Three-index inequalities that P, Q and G leave violated

Example 1: the molecule CHClN₂ (SMILES N=C=NCl) with its N1–C–N3 angle at 135°, in STO-3G

The molecule CHClN₂ (SMILES N=C=NCl, with its heavy atoms numbered from the left), with its N1–C–N3 angle set to 135°. Its nuclei are fixed at these points, in Å:
N1 −0.283 0.763 −2.086
C −0.006 0.056 −1.151
N3 0.374 0.245 −0.02
Cl −0.039 −0.477 1.451
H 0.067 0.714 −3.022
We keep 22 electrons in 17 localized RHF/STO-3G orbitals, and freeze 16 core electrons. Filled in Hartree–Fock: 1 = sp(N1), 2 = σ(N1–C), 3 = π(N1–C), 4 = σ(N1–H), 5 = σ(C–N3), 6 = π(C–N3), 7 = sp(N3), 8 = σ(N3–Cl), 9 = s(Cl), 10 = p(Cl), 11 = p′(Cl). Empty: 12 = σ*(N1–C), 13 = π*(N1–C), 14 = π*(N1–C–N3), 15 = σ*(N1–H), 16 = σ*(C–N3), 17 = σ*(N3–Cl).

H is the Hamiltonian in these orbitals, defined by its integrals rounded to doubles, and E₀ is its lowest singlet energy, in this finite basis and not the continuum. Energies are in millihartree, measured from the Hartree–Fock energy, rounded to −599.86236 hartree. Hartree–Fock means the solution that our iterations reach, which need not be the lowest. Bounds are proved, rounding errors included, and other numbers are only computed. The bounds are rounded outwards, and the windows between them come from the printed numbers. A solve can stop short of its optimum, usually by under 0.1 millihartree, so two solves of the same program can differ slightly.

A lower bound L comes from a semidefinite program that writes H − L as a sum of squares, plus terms that vanish at this electron number and spin. The P, Q and G conditions supply the squares O†O in which O is a sum of terms a_p a_q (P), of terms a†_p a†_q (Q), or of terms a†_p a_q and a constant (G). The T2′ condition supplies (C + u)†(C + u) + (C + v)(C + v)†, whose three-body parts cancel. Here C is a sum of cubic terms a†_p a_q a_r, and u and v are sums of single annihilators. The T1 condition supplies C†C + CC† with C a sum of terms a_p a_q a_r. For a singlet, T1 and T2′ each split by the spin of C, into a doublet and a quartet part. The quartet part of T2′ has no u or v, so it is plain T2. The dual program minimizes the energy over one- and two-electron density matrices that give the vanishing terms a zero mean and no allowed square a negative one. No real state need have these relaxed density matrices. A square's mean is a quadratic form in its coefficients, so each condition says that this form's matrix has no negative eigenvalue. To write it, we normal-order the terms with respect to Hartree–Fock, and count distinct products of spin-orbital operators as orthonormal.

An upper bound comes from a trial state, for which we try two or more choices of orbitals and starting point, suggested by a rough solve with the whole T2′ doublet, and keep the most promising. Apart from the bound, we compute the state's second-order perturbation correction, from a random sample of its terms if there are too many to sum.

A selected-CI trial state of about 1 million determinants in localized orbitals gives E₀ ≤ −242.8, and second-order perturbation theory would lower its energy by 0.20. P, Q and G give E₀ ≥ −310.5, so the window between the bounds is 67.7 wide.

We show by hand that no state has the relaxed density matrices of P, Q and G. Any C that is cubic in creators and annihilators has {C†, C} = C†C + CC† ≥ 0, and this anticommutator is at most a two-electron operator. To find short C that violate it, we take the terms that weigh most in the lowest eigenvectors of the T1 and T2 matrices, up to 900 for each spin and symmetry, and run a beam search over sums of up to four of them. Here are a few, picked for both violation and variety, with their coefficients rounded to integers. Spin orbitals are written as an orbital's number and a spin, n is a†a, and means are in thousandths. Everything is real, so ⟨{B†, A}⟩ = ⟨{A†, B}⟩.

Inequality 1 is of type T2, on 4 = σ(N1–H), 13 = π*(N1–C) and 15 = σ*(N1–H).
Let C = a†13↓ a4↓ a15↑.
{C†, C} = n13↓ + n4↓ n15↑ − n13↓ n15↑ − n4↓ n13↓
operator | trial state | relaxed
n13↓ | 54.47 | 72.78
n4↓ n15↑ | 4.13 | 5.56
n13↓ n15↑ | 1.92 | 11.93
n4↓ n13↓ | 53.02 | 66.63
At the relaxed density matrices:
⟨{C†, C}⟩ = 72.78 + 5.56 − 11.93 − 66.63 = −0.22
That is negative, where the trial state gives 3.66. Imposing T2′ on this triple of orbitals, with every choice of spins and any u and v, raises the lower bound by less than 0.01.

Inequality 2 is of type T2, on 4 = σ(N1–H), 13 = π*(N1–C), 14 = π*(N1–C–N3) and 15 = σ*(N1–H).
Let A = a†13↓ a15↑ a4↑ and B = a†13↓ a14↑ a4↑.
{A†, A} = n13↓ + n4↑ n15↑ − n4↑ n13↓ − n13↓ n15↑
{B†, B} = n13↓ + n4↑ n14↑ − n4↑ n13↓ − n13↓ n14↑
{A†, B} = n4↑ a†15↑ a14↑ − n13↓ a†15↑ a14↑
operator | trial state | relaxed
n13↓ | 54.47 | 72.78
n4↑ n15↑ | 3.19 | 4.73
n4↑ n13↓ | 52.85 | 65.57
n13↓ n15↑ | 1.92 | 11.93
n4↑ a†15↑ a14↑ | −7.12 | −9.46
n13↓ a†15↑ a14↑ | −1.44 | −2.85
n4↑ n14↑ | 44.90 | 51.27
n13↓ n14↑ | 11.08 | 20.04
At the relaxed density matrices:
⟨{A†, A}⟩ = 72.78 + 4.73 − 65.57 − 11.93 = 0.01
⟨{B†, B}⟩ = 72.78 + 51.27 − 65.57 − 20.04 = 38.44
⟨{A†, B}⟩ = −9.46 + 2.85 = −6.61
Take C = 5A + B. Then ⟨{C†, C}⟩ = 25·0.01 + 38.44 − 10·6.61 = −27.41.
That is negative, where the trial state gives 50.89. Imposing T2′ on these triples of orbitals, with every choice of spins and any u and v, raises the lower bound by 0.03.

Inequality 3 is of type T1, on 1 = sp(N1), 4 = σ(N1–H), 12 = σ*(N1–C), 14 = π*(N1–C–N3) and 15 = σ*(N1–H).
Let A = a15↑ a4↑ a1↑, B = a12↑ a4↑ a1↑ and D = a14↑ a4↑ a1↑.
{A†, A} = 1 − n1↑ − n4↑ − n15↑ + n1↑ n4↑ + n1↑ n15↑ + n4↑ n15↑
{B†, B} = 1 − n1↑ − n4↑ − n12↑ + n1↑ n4↑ + n1↑ n12↑ + n4↑ n12↑
{D†, D} = 1 − n1↑ − n4↑ − n14↑ + n1↑ n4↑ + n1↑ n14↑ + n4↑ n14↑
{A†, B} = −a†15↑ a12↑ + n1↑ a†15↑ a12↑ + n4↑ a†15↑ a12↑
{A†, D} = −a†15↑ a14↑ + n1↑ a†15↑ a14↑ + n4↑ a†15↑ a14↑
{B†, D} = −a†12↑ a14↑ + n1↑ a†12↑ a14↑ + n4↑ a†12↑ a14↑
operator | trial state | relaxed
n1↑ | 979.72 | 966.90
n4↑ | 988.98 | 985.32
n15↑ | 11.87 | 18.38
n1↑ n4↑ | 969.16 | 955.57
n1↑ n15↑ | 10.65 | 11.11
n4↑ n15↑ | 3.19 | 4.73
a†15↑ a12↑ | −0.59 | −1.11
n1↑ a†15↑ a12↑ | 0.40 | 1.92
n4↑ a†15↑ a12↑ | −0.89 | −1.71
a†15↑ a14↑ | −6.60 | −8.76
n1↑ a†15↑ a14↑ | −4.51 | −5.17
n4↑ a†15↑ a14↑ | −7.12 | −9.46
n12↑ | 12.57 | 18.07
n1↑ n12↑ | 9.81 | 10.90
n4↑ n12↑ | 11.80 | 13.71
a†12↑ a14↑ | 10.24 | 13.44
n1↑ a†12↑ a14↑ | 5.88 | 6.97
n4↑ a†12↑ a14↑ | 10.36 | 13.67
n14↑ | 46.99 | 58.31
n1↑ n14↑ | 32.33 | 32.73
n4↑ n14↑ | 44.90 | 51.27
At the relaxed density matrices:
⟨{A†, A}⟩ = 1000 − 966.90 − 985.32 − 18.38 + 955.57 + 11.11 + 4.73 = 0.81
⟨{B†, B}⟩ = 1000 − 966.90 − 985.32 − 18.07 + 955.57 + 10.90 + 13.71 = 9.89
⟨{D†, D}⟩ = 1000 − 966.90 − 985.32 − 58.31 + 955.57 + 32.73 + 51.27 = 29.04
⟨{A†, B}⟩ = 1.11 + 1.92 − 1.71 = 1.32
⟨{A†, D}⟩ = 8.76 − 5.17 − 9.46 = −5.87
⟨{B†, D}⟩ = −13.44 + 6.97 + 13.67 = 7.20
Take C = 3A − B + D. Then ⟨{C†, C}⟩ = 9·0.81 + 9.89 + 29.04 − 6·1.32 − 6·5.87 − 2·7.20 = −11.32.
That is negative, where the trial state gives 19.29. Imposing T1 on these triples of orbitals, with every choice of spins, raises the lower bound by 0.05.

Inequality 4 is of type T1, on 1 = sp(N1), 4 = σ(N1–H), 12 = σ*(N1–C), 14 = π*(N1–C–N3) and 15 = σ*(N1–H).
Let A = a15↑ a4↑ a1↓, B = a12↑ a4↑ a1↓ and D = a14↑ a4↑ a1↓.
{A†, A} = 1 − n4↑ − n15↑ − n1↓ + n4↑ n15↑ + n1↓ n4↑ + n1↓ n15↑
{B†, B} = 1 − n4↑ − n12↑ − n1↓ + n4↑ n12↑ + n1↓ n4↑ + n1↓ n12↑
{D†, D} = 1 − n4↑ − n14↑ − n1↓ + n4↑ n14↑ + n1↓ n4↑ + n1↓ n14↑
{A†, B} = −a†15↑ a12↑ + n4↑ a†15↑ a12↑ + n1↓ a†15↑ a12↑
{A†, D} = −a†15↑ a14↑ + n4↑ a†15↑ a14↑ + n1↓ a†15↑ a14↑
{B†, D} = −a†12↑ a14↑ + n4↑ a†12↑ a14↑ + n1↓ a†12↑ a14↑
operator | trial state | relaxed
n4↑ | 988.98 | 985.32
n15↑ | 11.87 | 18.38
n1↓ | 979.72 | 966.90
n4↑ n15↑ | 3.19 | 4.73
n1↓ n4↑ | 969.45 | 956.40
n1↓ n15↑ | 10.71 | 10.60
a†15↑ a12↑ | −0.59 | −1.11
n4↑ a†15↑ a12↑ | −0.89 | −1.71
n1↓ a†15↑ a12↑ | 0.06 | 1.74
a†15↑ a14↑ | −6.60 | −8.76
n4↑ a†15↑ a14↑ | −7.12 | −9.46
n1↓ a†15↑ a14↑ | −5.57 | −6.04
n12↑ | 12.57 | 18.07
n4↑ n12↑ | 11.80 | 13.71
n1↓ n12↑ | 10.33 | 10.98
a†12↑ a14↑ | 10.24 | 13.44
n4↑ a†12↑ a14↑ | 10.36 | 13.67
n1↓ a†12↑ a14↑ | 8.50 | 10.66
n14↑ | 46.99 | 58.31
n4↑ n14↑ | 44.90 | 51.27
n1↓ n14↑ | 41.61 | 43.63
At the relaxed density matrices:
⟨{A†, A}⟩ = 1000 − 985.32 − 18.38 − 966.90 + 4.73 + 956.40 + 10.60 = 1.13
⟨{B†, B}⟩ = 1000 − 985.32 − 18.07 − 966.90 + 13.71 + 956.40 + 10.98 = 10.80
⟨{D†, D}⟩ = 1000 − 985.32 − 58.31 − 966.90 + 51.27 + 956.40 + 43.63 = 40.77
⟨{A†, B}⟩ = 1.11 − 1.71 + 1.74 = 1.14
⟨{A†, D}⟩ = 8.76 − 9.46 − 6.04 = −6.74
⟨{B†, D}⟩ = −13.44 + 13.67 + 10.66 = 10.89
Take C = 4A − B + D. Then ⟨{C†, C}⟩ = 16·1.13 + 10.80 + 40.77 − 8·1.14 − 8·6.74 − 2·10.89 = −15.17.
That is negative, where the trial state gives 31.02. Imposing T1 on these triples of orbitals, with every choice of spins, raises the lower bound by 0.05.

Inequality 5 is of type T1, on 3 = π(N1–C), 4 = σ(N1–H), 13 = π*(N1–C), 14 = π*(N1–C–N3) and 15 = σ*(N1–H).
Let A = a15↑ a4↑ a3↓, B = a14↑ a4↑ a3↓ and D = a13↑ a4↑ a4↓.
{A†, A} = 1 − n4↑ − n15↑ − n3↓ + n4↑ n15↑ + n3↓ n4↑ + n3↓ n15↑
{B†, B} = 1 − n4↑ − n14↑ − n3↓ + n4↑ n14↑ + n3↓ n4↑ + n3↓ n14↑
{D†, D} = 1 − n4↑ − n13↑ − n4↓ + n4↑ n13↑ + n4↑ n4↓ + n4↓ n13↑
{A†, B} = −a†15↑ a14↑ + n4↑ a†15↑ a14↑ + n3↓ a†15↑ a14↑
{A†, D} = a†15↑ a†3↓ a4↓ a13↑
{B†, D} = a†14↑ a†3↓ a4↓ a13↑
operator | trial state | relaxed
n4↑ | 988.98 | 985.32
n15↑ | 11.87 | 18.38
n3↓ | 960.44 | 949.93
n4↑ n15↑ | 3.19 | 4.73
n3↓ n4↑ | 950.98 | 940.87
n3↓ n15↑ | 10.60 | 9.20
a†15↑ a14↑ | −6.60 | −8.76
n4↑ a†15↑ a14↑ | −7.12 | −9.46
n3↓ a†15↑ a14↑ | −6.00 | −6.73
a†15↑ a†3↓ a4↓ a13↑ | −4.07 | −7.05
n14↑ | 46.99 | 58.31
n4↑ n14↑ | 44.90 | 51.27
n3↓ n14↑ | 40.88 | 44.41
a†14↑ a†3↓ a4↓ a13↑ | −0.48 | −2.14
n13↑ | 54.47 | 72.78
n4↓ | 988.98 | 985.32
n4↑ n13↑ | 53.02 | 66.63
n4↑ n4↓ | 985.14 | 981.98
n4↓ n13↑ | 52.85 | 65.57
At the relaxed density matrices:
⟨{A†, A}⟩ = 1000 − 985.32 − 18.38 − 949.93 + 4.73 + 940.87 + 9.20 = 1.17
⟨{B†, B}⟩ = 1000 − 985.32 − 58.31 − 949.93 + 51.27 + 940.87 + 44.41 = 42.99
⟨{D†, D}⟩ = 1000 − 985.32 − 72.78 − 985.32 + 66.63 + 981.98 + 65.57 = 70.76
⟨{A†, B}⟩ = 8.76 − 9.46 − 6.73 = −7.43
⟨{A†, D}⟩ = −7.05
⟨{B†, D}⟩ = −2.14
Take C = 10A + 2B + D. Then ⟨{C†, C}⟩ = 100·1.17 + 4·42.99 + 70.76 − 40·7.43 − 20·7.05 − 4·2.14 = −87.04.
That is negative, where the trial state gives 223.86. Imposing T1 on these triples of orbitals, with every choice of spins, raises the lower bound by 0.02.

Now we try longer operators. For each condition below we find the lowest eigenvector of its whole matrix at the relaxed density matrices of P, Q and G. We rank its cubic terms by their squared coefficient times their diagonal element's height above that eigenvalue. We take the highest, with every choice of spins on the same orbitals, and impose the condition on those alone, with any u and v for T2′. The eigenvalues are those of that smaller matrix, in thousandths. A negative eigenvalue is a violation, and any above −0.05 is shown as 0.

T2 quartet:
cubic terms | lowest eigenvalue | fifth | E₀ ≥ | gain
10 | 0 | 0 | −310.5 | 0.0
30 | 0 | 0 | −310.5 | 0.0
100 | −3.7 | 0 | −310.4 | 0.1
300 | −9.1 | −3.5 | −309.2 | 1.3
1000 | −12.4 | −8.3 | −297.8 | 12.7
2312 (all) | −12.8 | −10.9 | −284.1 | 26.4

T2′ doublet:
cubic terms | lowest eigenvalue | fifth | E₀ ≥ | gain
12 | 0 | 0 | −310.5 | 0.0
43 | −2.0 | 0 | −310.5 | 0.0
151 | −19.1 | 0 | −308.9 | 1.6
462 | −31.5 | −8.4 | −300.3 | 10.2
1458 | −40.0 | −19.3 | −269.7 | 40.8
4913 (all) | −42.3 | −32.6 | −246.4 | 64.1

Example 2: azetidine with its C1–C4 bond stretched to 1.70 Å, in STO-3G

The definitions and methods carry over from above, with every symbol now referring to this example.

Azetidine (C₃H₇N, SMILES C1CNC1, with its heavy atoms numbered from the left), with its C1–C4 bond stretched from 1.53 to 1.70 Å. Its nuclei are fixed at these points, in Å:
C1 −0.038 −0.899 0.694
C2 0.06 0.626 0.839
N −0.19 0.843 −0.585
C4 0.059 −0.547 −0.966
H5 0.785 −1.487 1.076
H6 −1 −1.32 0.951
H7 −0.703 1.093 1.467
H8 1.049 0.95 1.186
H9 0.393 1.536 −1.041
H10 1.049 −0.778 −1.361
H11 −0.728 −0.978 −1.578
We keep 24 electrons in 23 localized RHF/STO-3G orbitals, and freeze 8 core electrons. Filled in Hartree–Fock: 1 = σ(C1–C2), 2 = σ(C1–C4), 3 = σ(C1–H5), 4 = σ(C1–H6), 5 = σ(C2–N), 6 = σ(C2–H7), 7 = σ(C2–H8), 8 = sp(N), 9 = σ(N–C4), 10 = σ(N–H9), 11 = σ(C4–H10), 12 = σ(C4–H11). Empty: 13 = σ*(C1–C2), 14 = σ*(C1–C4), 15 = σ*(C1–H5), 16 = σ*(C1–H6), 17 = σ*(C2–N), 18 = σ*(C2–H7), 19 = σ*(C2–H8), 20 = σ*(N–C4), 21 = σ*(N–H9), 22 = σ*(C4–H10), 23 = σ*(C4–H11).

Energies are in millihartree, measured from the Hartree–Fock energy, rounded to −169.98964 hartree.

A selected-CI trial state of about 1 million determinants in localized orbitals gives E₀ ≤ −266.8, and second-order perturbation theory would lower its energy by 0.96. P, Q and G give E₀ ≥ −372.9, so the window between the bounds is 106.1 wide.

Inequality 1 is of type T1, on 8 = sp(N), 10 = σ(N–H9) and 21 = σ*(N–H9).
Let C = a21↑ a10↑ a8↑.
{C†, C} = 1 − n8↑ − n10↑ − n21↑ + n8↑ n10↑ + n8↑ n21↑ + n10↑ n21↑
operator | trial state | relaxed
n8↑ | 995.37 | 984.62
n10↑ | 989.20 | 985.57
n21↑ | 11.65 | 16.24
n8↑ n10↑ | 984.68 | 974.52
n8↑ n21↑ | 10.67 | 9.07
n10↑ n21↑ | 2.05 | 2.19
At the relaxed density matrices:
⟨{C†, C}⟩ = 1000 − 984.62 − 985.57 − 16.24 + 974.52 + 9.07 + 2.19 = −0.65
That is negative, where the trial state gives 1.18. Imposing T1 on this triple of orbitals, with every choice of spins, raises the lower bound by 0.02.

Inequality 2 is of type T2, on 10 = σ(N–H9), 17 = σ*(C2–N) and 21 = σ*(N–H9).
Let C = a†17↓ a21↑ a10↑.
{C†, C} = n17↓ + n10↑ n21↑ − n10↑ n17↓ − n17↓ n21↑
operator | trial state | relaxed
n17↓ | 14.87 | 21.87
n10↑ n21↑ | 2.05 | 2.19
n10↑ n17↓ | 13.97 | 15.65
n17↓ n21↑ | 1.04 | 8.66
At the relaxed density matrices:
⟨{C†, C}⟩ = 21.87 + 2.19 − 15.65 − 8.66 = −0.25
That is negative, where the trial state gives 1.91. Imposing T2′ on this triple of orbitals, with every choice of spins and any u and v, raises the lower bound by less than 0.01.

Inequality 3 is of type T1, on 2 = σ(C1–C4), 11 = σ(C4–H10), 14 = σ*(C1–C4) and 22 = σ*(C4–H10).
Let A = a22↑ a11↑ a14↓ and B = a22↑ a2↑ a22↓.
{A†, A} = 1 − n11↑ − n22↑ − n14↓ + n11↑ n22↑ + n11↑ n14↓ + n14↓ n22↑
{B†, B} = 1 − n2↑ − n22↑ − n22↓ + n2↑ n22↑ + n2↑ n22↓ + n22↑ n22↓
{A†, B} = a†11↑ a†14↓ a22↓ a2↑
operator | trial state | relaxed
n11↑ | 988.93 | 984.07
n22↑ | 11.33 | 16.58
n14↓ | 23.98 | 33.13
n11↑ n22↑ | 1.71 | 1.15
n11↑ n14↓ | 22.98 | 25.26
n14↓ n22↑ | 1.10 | 7.57
a†11↑ a†14↓ a22↓ a2↑ | 3.57 | 5.53
n2↑ | 976.48 | 970.63
n22↓ | 11.33 | 16.58
n2↑ n22↑ | 10.56 | 9.49
n2↑ n22↓ | 10.39 | 9.14
n22↑ n22↓ | 8.55 | 14.88
At the relaxed density matrices:
⟨{A†, A}⟩ = 1000 − 984.07 − 16.58 − 33.13 + 1.15 + 25.26 + 7.57 = 0.20
⟨{B†, B}⟩ = 1000 − 970.63 − 16.58 − 16.58 + 9.49 + 9.14 + 14.88 = 29.72
⟨{A†, B}⟩ = 5.53
Take C = 5A − B. Then ⟨{C†, C}⟩ = 25·0.20 + 29.72 − 10·5.53 = −20.58.
That is negative, where the trial state gives 33.41. Imposing T1 on these triples of orbitals, with every choice of spins, raises the lower bound by 0.02.

Inequality 4 is of type T1, on 11 = σ(C4–H10), 12 = σ(C4–H11), 22 = σ*(C4–H10) and 23 = σ*(C4–H11).
Let A = a23↑ a22↑ a11↑ and B = a23↑ a22↑ a12↑.
{A†, A} = 1 − n11↑ − n22↑ − n23↑ + n11↑ n22↑ + n11↑ n23↑ + n22↑ n23↑
{B†, B} = 1 − n12↑ − n22↑ − n23↑ + n12↑ n22↑ + n12↑ n23↑ + n22↑ n23↑
{A†, B} = −a†11↑ a12↑ + n22↑ a†11↑ a12↑ + n23↑ a†11↑ a12↑
operator | trial state | relaxed
n11↑ | 988.93 | 984.07
n22↑ | 11.33 | 16.58
n23↑ | 11.12 | 16.29
n11↑ n22↑ | 1.71 | 1.15
n11↑ n23↑ | 10.57 | 9.67
n22↑ n23↑ | 0.17 | 6.39
a†11↑ a12↑ | 1.06 | 0.27
n22↑ a†11↑ a12↑ | 0.74 | 0.85
n23↑ a†11↑ a12↑ | 0.70 | 0.87
n12↑ | 989.06 | 984.25
n12↑ n22↑ | 10.77 | 10.11
n12↑ n23↑ | 1.65 | 1.06
At the relaxed density matrices:
⟨{A†, A}⟩ = 1000 − 984.07 − 16.58 − 16.29 + 1.15 + 9.67 + 6.39 = 0.27
⟨{B†, B}⟩ = 1000 − 984.25 − 16.58 − 16.29 + 10.11 + 1.06 + 6.39 = 0.44
⟨{A†, B}⟩ = −0.27 + 0.85 + 0.87 = 1.45
Take C = A − B. Then ⟨{C†, C}⟩ = 0.27 + 0.44 − 2·1.45 = −2.19.
That is negative, where the trial state gives 1.39. Imposing T1 on these triples of orbitals, with every choice of spins, raises the lower bound by 0.06.

Inequality 5 is of type T2, on 9 = σ(N–C4), 11 = σ(C4–H10), 12 = σ(C4–H11) and 22 = σ*(C4–H10).
Let A = a†12↑ a22↑ a11↑ and B = a†9↑ a22↑ a11↑.
{A†, A} = n12↑ − n11↑ n12↑ + n11↑ n22↑ − n12↑ n22↑
{B†, B} = n9↑ − n9↑ n11↑ − n9↑ n22↑ + n11↑ n22↑
{A†, B} = a†9↑ a12↑ − n11↑ a†9↑ a12↑ − n22↑ a†9↑ a12↑
operator | trial state | relaxed
n12↑ | 989.06 | 984.25
n11↑ n12↑ | 978.17 | 974.91
n11↑ n22↑ | 1.71 | 1.15
n12↑ n22↑ | 10.77 | 10.11
a†9↑ a12↑ | 1.19 | 0.83
n11↑ a†9↑ a12↑ | 1.19 | 1.49
n22↑ a†9↑ a12↑ | −0.11 | −1.45
n9↑ | 986.17 | 980.62
n9↑ n11↑ | 975.30 | 971.07
n9↑ n22↑ | 10.71 | 10.20
At the relaxed density matrices:
⟨{A†, A}⟩ = 984.25 − 974.91 + 1.15 − 10.11 = 0.38
⟨{B†, B}⟩ = 980.62 − 971.07 − 10.20 + 1.15 = 0.50
⟨{A†, B}⟩ = 0.83 − 1.49 + 1.45 = 0.79
Take C = A − B. Then ⟨{C†, C}⟩ = 0.38 + 0.50 − 2·0.79 = −0.70.
That is negative, where the trial state gives 3.48. Imposing T2′ on these triples of orbitals, with every choice of spins and any u and v, raises the lower bound by 0.02.

Inequality 6 is of type T2, on 1 = σ(C1–C2), 2 = σ(C1–C4), 5 = σ(C2–N), 13 = σ*(C1–C2), 14 = σ*(C1–C4) and 17 = σ*(C2–N).
Let A = a†1↓ a13↑ a1↑, B = a†5↓ a17↑ a1↑ and D = a†2↓ a14↑ a1↑.
{A†, A} = n1↓ + n1↑ n13↑ − n1↑ n1↓ − n1↓ n13↑
{B†, B} = n5↓ + n1↑ n17↑ − n1↑ n5↓ − n5↓ n17↑
{D†, D} = n2↓ + n1↑ n14↑ − n1↑ n2↓ − n2↓ n14↑
{A†, B} = −a†13↑ a†5↓ a1↓ a17↑
{A†, D} = −a†13↑ a†2↓ a1↓ a14↑
{B†, D} = −a†17↑ a†2↓ a5↓ a14↑
operator | trial state | relaxed
n1↓ | 985.7 | 979.5
n1↑ n13↑ | 2.8 | 2.1
n1↑ n1↓ | 979.5 | 974.8
n1↓ n13↑ | 5.4 | 6.1
a†13↑ a†5↓ a1↓ a17↑ | 2.7 | 5.0
a†13↑ a†2↓ a1↓ a14↑ | −4.0 | −6.7
n5↓ | 986.4 | 980.9
n1↑ n17↑ | 14.1 | 12.9
n1↑ n5↓ | 973.1 | 968.5
n5↓ n17↑ | 6.4 | 8.2
a†17↑ a†2↓ a5↓ a14↑ | 0.9 | 0.0
n2↓ | 976.5 | 970.6
n1↑ n14↑ | 22.8 | 23.8
n1↑ n2↓ | 963.9 | 959.6
n2↓ n14↑ | 6.7 | 9.4
At the relaxed density matrices:
⟨{A†, A}⟩ = 979.5 + 2.1 − 974.8 − 6.1 = 0.7
⟨{B†, B}⟩ = 980.9 + 12.9 − 968.5 − 8.2 = 17.1
⟨{D†, D}⟩ = 970.6 + 23.8 − 959.6 − 9.4 = 25.4
⟨{A†, B}⟩ = −5.0
⟨{A†, D}⟩ = 6.7
⟨{B†, D}⟩ = 0.0
Take C = 3A + B − D. Then ⟨{C†, C}⟩ = 9·0.7 + 17.1 + 25.4 − 6·5.0 − 6·6.7 + 2·0.0 = −21.4.
That is negative, where the trial state gives 43.7. Imposing T2′ on these triples of orbitals, with every choice of spins and any u and v, raises the lower bound by 0.17.

Inequality 7 is of type T1, on 1 = σ(C1–C2), 2 = σ(C1–C4), 3 = σ(C1–H5), 4 = σ(C1–H6), 14 = σ*(C1–C4) and 15 = σ*(C1–H5).
Let A = a15↑ a3↑ a14↓, B = a14↑ a3↑ a15↓, D = a15↑ a2↑ a15↓ and F = a3↑ a1↑ a4↓.
{A†, A} = 1 − n3↑ − n15↑ − n14↓ + n3↑ n15↑ + n3↑ n14↓ + n14↓ n15↑
{B†, B} = 1 − n3↑ − n14↑ − n15↓ + n3↑ n14↑ + n3↑ n15↓ + n14↑ n15↓
{D†, D} = 1 − n2↑ − n15↑ − n15↓ + n2↑ n15↑ + n2↑ n15↓ + n15↑ n15↓
{F†, F} = 1 − n1↑ − n3↑ − n4↓ + n1↑ n3↑ + n1↑ n4↓ + n3↑ n4↓
{A†, B} = a†15↑ a†14↓ a15↓ a14↑
{A†, D} = a†3↑ a†14↓ a15↓ a2↑
{A†, F} = −a†15↑ a†14↓ a4↓ a1↑
{B†, D} = a†3↑ a†14↑ a15↑ a2↑
{B†, F} = −a†14↑ a†15↓ a4↓ a1↑
{D†, F} = 0
operator | trial state | relaxed
n3↑ | 989.13 | 984.47
n15↑ | 10.74 | 15.88
n14↓ | 23.98 | 33.13
n3↑ n15↑ | 1.35 | 0.85
n3↑ n14↓ | 23.01 | 25.08
n14↓ n15↑ | 1.07 | 7.82
a†15↑ a†14↓ a15↓ a14↑ | 0.75 | 0.80
a†3↑ a†14↓ a15↓ a2↑ | −3.60 | −5.26
a†15↑ a†14↓ a4↓ a1↑ | 4.80 | 28.66
n14↑ | 23.98 | 33.13
n15↓ | 10.74 | 15.88
n3↑ n14↑ | 23.12 | 25.61
n3↑ n15↓ | 2.22 | 1.51
n14↑ n15↓ | 1.07 | 7.82
a†3↑ a†14↑ a15↑ a2↑ | −5.39 | −7.01
a†14↑ a†15↓ a4↓ a1↑ | 4.80 | 28.83
n2↑ | 976.48 | 970.63
n2↑ n15↑ | 10.00 | 8.88
n2↑ n15↓ | 9.85 | 8.57
n15↑ n15↓ | 8.25 | 14.29
n1↑ | 985.67 | 979.50
n4↓ | 989.05 | 984.47
n1↑ n3↑ | 975.03 | 971.02
n1↑ n4↓ | 975.54 | 971.33
n3↑ n4↓ | 978.93 | 975.74
At the relaxed density matrices:
⟨{A†, A}⟩ = 1000 − 984.47 − 15.88 − 33.13 + 0.85 + 25.08 + 7.82 = 0.27
⟨{B†, B}⟩ = 1000 − 984.47 − 33.13 − 15.88 + 25.61 + 1.51 + 7.82 = 1.46
⟨{D†, D}⟩ = 1000 − 970.63 − 15.88 − 15.88 + 8.88 + 8.57 + 14.29 = 29.35
⟨{F†, F}⟩ = 1000 − 979.50 − 984.47 − 984.47 + 971.02 + 971.33 + 975.74 = 969.65
⟨{A†, B}⟩ = 0.80
⟨{A†, D}⟩ = −5.26
⟨{A†, F}⟩ = −28.66
⟨{B†, D}⟩ = −7.01
⟨{B†, F}⟩ = −28.83
Take C = 15A + 12B + 5D + F. Then ⟨{C†, C}⟩ = 225·0.27 + 144·1.46 + 25·29.35 + 969.65 + 360·0.80 − 150·5.26 − 30·28.66 − 120·7.01 − 24·28.83 = −919.53.
That is negative, where the trial state gives 1267.29. Imposing T1 on these triples of orbitals, with every choice of spins, raises the lower bound by 0.13.

Now we try longer operators.

T1 doublet:
cubic terms | lowest eigenvalue | fifth | E₀ ≥ | gain
15 | −4.1 | 0 | −372.8 | 0.1
46 | −6.1 | −2.9 | −371.8 | 1.1
148 | −9.9 | −7.1 | −365.9 | 7.0
448 | −11.6 | −9.4 | −356.1 | 16.8
1444 | −12.9 | −11.3 | −342.4 | 30.5
4048 (all) | −13.4 | −12.9 | −318.0 | 54.9

T2 quartet:
cubic terms | lowest eigenvalue | fifth | E₀ ≥ | gain
10 | 0 | 0 | −372.9 | 0.0
30 | −4.3 | 0 | −372.5 | 0.4
100 | −8.0 | −3.6 | −369.2 | 3.7
300 | −10.5 | −6.1 | −362.1 | 10.8
1000 | −12.1 | −9.0 | −351.0 | 21.9
5819 (all) | −12.9 | −11.8 | −320.0 | 52.9

T2′ doublet:
cubic terms | lowest eigenvalue | fifth | E₀ ≥ | gain
18 | −6.5 | 0 | −371.9 | 1.0
56 | −19.2 | −2.7 | −369.6 | 3.3
170 | −25.8 | −4.5 | −364.6 | 8.3
502 | −33.0 | −11.1 | −344.2 | 28.7
1626 | −39.8 | −18.6 | −317.4 | 55.5
4513 | −44.0 | −29.4 | −292.9 | 80.0
12167 (all) | −45.6 | −42.2 | −270.2 | 102.7